The critical coupling of a finite-range well in three dimensions

A particle in three dimensions has H = p² − λv, with ħ = 1, v = (1 − r)²/r for r < 1 and v = 0 beyond. Enclose the coupling λ₁ above which it has a negative level.

Bounds are rounded outwards (lower ones down, upper ones up), and β is rounded up. Gaps and percentages come from the rounded numbers as printed.

The lowest state f is radial. Here ∇²f = f″ + 2f′/r, with weight r². At zero energy f ∝ 1/r outside, so f′(1) = −f(1). Let G invert f ↦ −∇²f; here Grⁿ = (n + 3 − rⁿ⁺²)/((n + 2)(n + 3)). Then 1/λ₁ is the top eigenvalue of the positive Birman–Schwinger operator K = Gv. The trace of K is (Gv)(0) = 1 − 1 + 1/3 = 1/3, so λ₁ ≥ 3.

For f > 0 and g = Kf, −∇²g = vf, so Barta's inequality and the Rayleigh quotient of g give inf f/g ≤ λ₁ ≤ ∫vfg/∫vg². Integrals use ∫rⁿ = 1/(n + 3) with the weight.

With f = 3 − r², vf = 3/r − 6 + 2r + 2r² − r³ and g = (1/30)h, where h = 29 − 45r + 30r² − 5r³ − 3r⁴ + r⁵.
  (29 − 45r + 30r² − 5r³ − 3r⁴ + r⁵)(f/g − 3) = 3 + 135r − 120r² + 15r³ + 9r⁴ − 3r⁵ = r(1 − r)[3r(r − 1)² + (99 − 24r)] + 36r + 3 ≥ 0
  ∫vfh = 87/2 − 103 + 209/2 − 227/5 − 19/3 + 116/7 − 13/2 + 1/9 + 1/2 − 1/11 = 13369/3465
  ∫vh² = 841/2 − 4292/3 + 4913/2 − 2626 + 10921/6 − 5314/7 + 875/8 + 608/9 − 213/5 + 86/11 + 1 − 8/13 + 1/14 = 8634919/360360
So λ₁ ≥ 3 and λ₁ ≤ 30·(13369/3465)/(8634919/360360) < 4.831.

By the trace, K's other eigenvalues are at most 1/3 − 8634919/41711280 ≤ 0.13 = β. This f has ∫vf² = 9/2 − 6 + 3/4 + 12/5 − 5/6 − 2/7 + 1/8 = 551/840, and Temple's inequality for K gives λ₁ ≥ (∫vfg − β∫vf²)/(∫vg² − β∫vfg) = (13369/103950 − 0.13·(551/840))/(8634919/324324000 − 0.13·(13369/103950)) = 96135/21973 > 4.375.

So 4.375 ≤ λ₁ ≤ 4.831, a gap of 9.6% of λ₁ itself. Numerically (uncertified) λ₁ ≈ 4.7638. On the same scale the lower bounds 3.000, 3.000 and 4.375 miss it by 37%, 37% and 8.2%, and the upper by 1.4%.